Moment hierarchy for the spin-1/2 Heisenberg model on the J₁–J₂–J₃ square lattice, J = (1, 0.5, 0.6)

Spins 1/2 sit on the infinite J₁–J₂–J₃ square lattice. Its 2D cell has one site (A), and A(1,0) is A shifted by (1,0) cells. Each cell's six bonds form three symmetry classes:
class 1, J₁ = 1: A–A(1,0), A–A(0,1) (first neighbours, making a connected net)
class 2, J₂ = 0.5: A–A(1,1), A–A(1,−1) (second neighbours, making separate nets)
class 3, J₃ = 0.6: A–A(2,0), A–A(0,2) (third neighbours, making separate nets)
H = Σ J Sᵢ·Sⱼ counts each bond once, with ħ = 1. Bound the ground-state energy per site, e.

Bounds and proved ranges are rounded outwards (lower ends down, upper ends up). Gaps and percentages come from the printed numbers.

Let c₁, c₂, c₃ be the means of ⟨S·S⟩ over each class. Then e = 2c₁ + c₂ + 1.2 c₃. Adding angular momenta shows 4c₃ ≥ −3/2 on a four-arm star (A, A(2,0), A(−2,0), A(0,2), A(0,−2)), 2c₁ + c₃ ≥ −3/4 on a triangle (A, A(1,0), A(−1,0)) and 4c₁ + 4c₂ + 2c₃ ≥ −3/2 on a 5-site simplex (A, A(1,0), A(−1,0), A(0,1), A(0,−1)). Multiplying by 0.05, 0.5 and 0.25 and summing gives e ≥ −0.8250.

Any state bounds e from above. These repeat a unit along the given cell vectors, perhaps with commuting or disjoint gates on top, so that interval arithmetic can evaluate them on the infinite lattice.
optimized unit | repeated by | e ≤
seven unentangled spins | (3,−4) (1,1) | −0.3691
seven spins with 42 commuting gates exp(−iθSᶻSᶻ), one a bond, in local axes | (3,−4) (1,1) | −0.4724
one 16-site cluster | (4,0) (1,4) | −0.4745
one 12-site cluster joined by three 4-site gates | (3,0) (0,4) | −0.4815

The matrix ⟨P†Q⟩ over any list of operators is positive semidefinite in every state. A ground state averaged over symmetries keeps its energy, so entries can be equated under translations and 8 point operations, and many vanish or coincide by spin symmetries and time reversal. Optimizing over the remaining entries, or moments, is a semidefinite program, whose dual certificate is verified in interval arithmetic. The list is centred on A, with 1 included, and reach is the sum of an operator's sites' distances from the centre, in bonds. For example, with A, A(1,0), A(1,1) as sites 0 to 2, the matrix's real part, summed over components, includes
P \ Q | S₀ | S₁ | S₂ | iS₀×S₁ | iS₀×S₂
S₀ | 3/4 | c₁ | c₂ | −c₁ | −c₂
S₁ | c₁ | 3/4 | c₁ | c₁ | 0
S₂ | c₂ | c₁ | 3/4 | 0 | c₂
iS₀×S₁ | −c₁ | c₁ | 0 | 3/8 − (1/2)c₁ | (1/2)c₁
iS₀×S₂ | −c₂ | 0 | c₂ | (1/2)c₁ | 3/8 − (1/2)c₂

rung | operators added (how many) | moments | e ≥ | relative gap to −0.4815 | uncertified c₁, c₂, c₃ | seconds
1 | Sᵢ to reach 1 (13) | 8 | −1.1206 | 133% | −0.22, 0.06, −0.62 | <0.1
2 | Sᵢ to reach 3 (85) | 48 | −1.1206 | 133% | −0.22, 0.06, −0.62 | <0.1
3 | Sᵢ·Sⱼ on bonds to reach 2 (42) | 102 | −0.7949 | 65% | −0.19, 0.02, −0.37 | 0.1
4 | Sᵢ×Sⱼ on bonds to reach 3 (114) | 429 | −0.5959 | 24% | −0.17, 0.02, −0.22 | 0.6
5 | rank-2 SᵢSⱼ on bonds to reach 2 (42) | 429 | −0.5959 | 24% | −0.17, 0.02, −0.22 | 0.7
6 | products of spins two steps apart to reach 2 (192) | 1188 | −0.5849 | 21% | −0.17, 0.02, −0.22 | 3
7 | Sᵢ to reach 5 (221); Sᵢ·Sⱼ on bonds to reach 6 (410); Sᵢ×Sⱼ on bonds to reach 4 (178); rank-2 SᵢSⱼ on bonds to reach 6 (410) | 5222 | −0.5799 | 20% | −0.17, 0.02, −0.21 | 110
Rank 2 is the symmetric traceless part of the tensor product, and pairs two steps apart get all three products. The levels of a three-arm star require c₁ + 2c₃ ≥ −1.25, but rungs 1 and 2 have −1.46 and −1.46. Rung 3 has −0.93.

Starting from rung 6's −0.5849, each group of operators is either dropped or extended by one shell, and the extensions' gains were used to choose rung 7:
operators | e ≥ if dropped | next reach (how many) | moments | e ≥ if extended
Sᵢ | −0.6050 | 4 (145) | 1220 | −0.5815
Sᵢ·Sⱼ on bonds | −0.5849 | 3 (114) | 1456 | −0.5849
Sᵢ×Sⱼ on bonds | −0.6021 | 4 (178) | 1736 | −0.5846
rank-2 SᵢSⱼ on bonds | −0.5849 | 3 (114) | 1456 | −0.5849
products of spins two steps apart | −0.5959 | 3 (576) | 2653 | −0.5847
Dropping Sᵢ costs most, 0.0201 or 19% of that rung's gap. Of the extensions that were run, that of Sᵢ gains most, 0.0034 or 3.3% of that rung's gap. Adding Sᵢ·Sⱼ on bonds gained 0.3257 at first, but none of that is lost by dropping them now.

Rung 7 raises the −0.8250 worked out above to −0.5799, with a separate certificate that isn't printed. So −0.5799 ≤ e ≤ −0.4815, which is 0.1124 to 0.2108 below the unentangled state's −0.3691. Diagonalizing 18 sites with periods (3,3) (3,−3) gives an uncertified −0.5420. Minimizing and maximizing a mean under rung 6 and e ≤ −0.4815 bounds it too.
symmetry-averaged mean | rung 7, uncertified | best trial state | proved range
c₁ | −0.173 | −0.155 | −0.317 to −0.024
c₂ | 0.017 | 0.011 | −0.133 to 0.130
c₃ | −0.209 | −0.152 | −0.349 to 0.040
S·S on A–A(2,1) (2 steps) | 0.073 | not run | −0.031 to 0.137
S·S on A–A(2,2) (2 steps) | 0.086 | not run | −0.224 to 0.239
S·S on A–A(3,2) (3 steps) | −0.113 | not run | −0.285 to 0.183
S·S on A–A(4,1) (3 steps) | −0.027 | not run | not run
S·S on A–A(4,3) (4 steps) | 0.043 | not run | not run

At other values of J₂, rung 6 and a state with commuting gates, its repeating unit and angles chosen afresh for each row, give these bounds, beside the rung's uncertified means:
J₂ | e ≥ | e ≤ | relative gap | c₁ | c₂ | c₃ | S·S on A–A(2,1)
−0.1 | −0.6484 | −0.5238 | 24% | −0.26 | 0.09 | −0.09 | 0.04
0.1 | −0.6171 | −0.4991 | 24% | −0.23 | 0.07 | −0.15 | 0.06
0.3 | −0.5962 | −0.4755 | 25% | −0.20 | 0.04 | −0.19 | 0.07
0.7 | −0.5840 | −0.4729 | 23% | −0.15 | −0.01 | −0.22 | 0.08
0.9 | −0.5975 | −0.4796 | 25% | −0.13 | −0.06 | −0.20 | 0.08
1.3 | −0.7484 | −0.5738 | 30% | −0.05 | −0.29 | 0.08 | 0.05